Stretching zero-point energy of NCCP

Consider the 3 bonds of NCCP, leaving out all other motion: 1 is C–N (1.160 Å, a = 2.19 Å⁻¹); 2 is C–C (1.366 Å, a = 1.89 Å⁻¹); 3 is C–P (1.541 Å, a = 1.75 Å⁻¹). With Δrᵢ a bond's extension and aᵢ its Morse parameter, let xᵢ = aᵢΔrᵢ ∈ ℝ, pᵢ = −i∂/∂xᵢ and yᵢ = 1 − exp(−xᵢ). Wilson's kinetic matrix and B3LYP/def2-TZVPP force constants, rounded and without couplings under 0.4%, give symmetric matrices g and f. In cm⁻¹, H = p·gp + y·fy, with

p·gp = 12.51p₁² + 10.04p₂² + 5.969p₃² − 11.63p₁p₂ − 9.293p₂p₃,
y·fy = 96130y₁² + 50930y₂² + 77640y₃² + 10310y₁y₂ − 4864y₁y₃ + 6582y₂y₃.

Bound its lowest eigenvalue E. All claims are about this model, not about experiment.

Bounds, including any figure marked "at least", are rounded outwards (lower ones down, upper ones up); within lower bounds, ε and d·η/2 are rounded up, while the full N is shrunk slightly. The percentages below come from the printed numbers.

Uncoupled, each bond would be a Morse oscillator with energy √(gᵢᵢfᵢᵢ) − gᵢᵢ/4, in all 1093.497 + 712.568 + 679.267 = 2485.332. Since |2gᵢⱼpᵢpⱼ| ≤ ε(gᵢᵢpᵢ² + gⱼⱼpⱼ²) for ε = |gᵢⱼ|/√(gᵢᵢgⱼⱼ), and likewise for f, paying for the cross terms leaves the shares (0.481, −0.12, 0.399) of the gᵢᵢ and (0.897, 0.873, 0.918) of the fᵢᵢ. With a share that is negative, this way of separating the bonds gives no useful bound.

Completing a square with any vector field F(x) gives p·gp ≥ div F − F·g⁻¹F. Take F = N(y − η) for a matrix N with diagonal d, so that div F = Σdᵢ(1 − yᵢ), and put η = f⁻¹d/2. What remains is a quadratic form, and

E ≥ tr N − d·η/2 whenever f − Nᵀg⁻¹N ⪰ 0.

For N = diag(690, 247.2, 317.9) that matrix has the pivots 30400, 25900, 39.3, and E ≥ 1255.1 − 1.79. The choice N = √(gf) makes the matrix vanish. Its trace is half the sum of the harmonic frequencies 699.2, 1615.1, 2291.3, which before their rounding is at least 2302.79. It has d = (1061.00, 611.55, 630.24) and η = (0.00534, 0.00520, 0.00401), whose unrounded values give d·η/2 ≤ 5.69. A rounded version that passes the test exactly is N = [1060.98, −144.13, −51.91; −305.31, 611.54, −265.27; −55.45, −181.18, 630.23], which gives 2297.06.

From above, take the product of exp(−bᵢ(1 − mᵢ)xᵢ + bᵢyᵢ), with b = (87.66, 71.22, 114) and means ⟨y⟩ = m = (0.00548, 0.00619, 0.00429). Its energy is 1239.39 (kinetic) + 1239.71 (variances) + 6.68 (m·fm). Ritz's method multiplies it by polynomials in y. Each distance below is to the best opposite bound, 2297.10 or 2297.56, relative to the anharmonic correction 5.69.

method | bound | distance | time
N diagonal | ≥ 1253.31 | 18400% | 30 ms
N on bonds that meet (7 entries) | ≥ 2223.3 | 1310% | 20 ms
N full (9 entries) | ≥ 2297.10 | 8.1% | 2 ms
degree 0 (1 function) | ≤ 2485.8 | 3320% | 20 ms
degree 2 (10 functions) | ≤ 2327.2 | 529% | 20 ms
degree 4 (35 functions) | ≤ 2303.2 | 107% | 20 ms
degree 6 (84 functions) | ≤ 2298.8 | 30% | 20 ms
degree 8 (165 functions) | ≤ 2297.82 | 13% | 40 ms
degree 12 (455 functions) | ≤ 2297.57 | 8.3% | 30 ms
degree 16 (969 functions) | ≤ 2297.56 | 8.1% | 50 ms

So 2297.10 ≤ E ≤ 2297.56 for NCCP, and the uncoupled value is too high by at least 180.

Forcing some entries of N to zero, and maximizing its trace again, shows what the 3 kinds of pair with the largest |NᵢⱼNⱼᵢ| are worth; the loss is the fall in the lower bound. Couplings are relative to the geometric mean of the diagonal, and the correlation of the y's is the Ritz state's.

pairs | bonds | in g | in f | correlation | loss
(2,3) | C–C, C–P | −0.600 | 0.052 | −0.397 | 410
(1,2) | C–N, C–C | −0.519 | 0.074 | −0.331 | 400
(1,3) | C–N, C–P | 0 | −0.028 | −0.015 | 74

Gaps and ratios use the printed bounds unless stated. Intermediate decimals and uncertified values are each rounded from full precision. The final lower bound is that of the full N, kept to eight decimals. The rounded N that is printed proves less.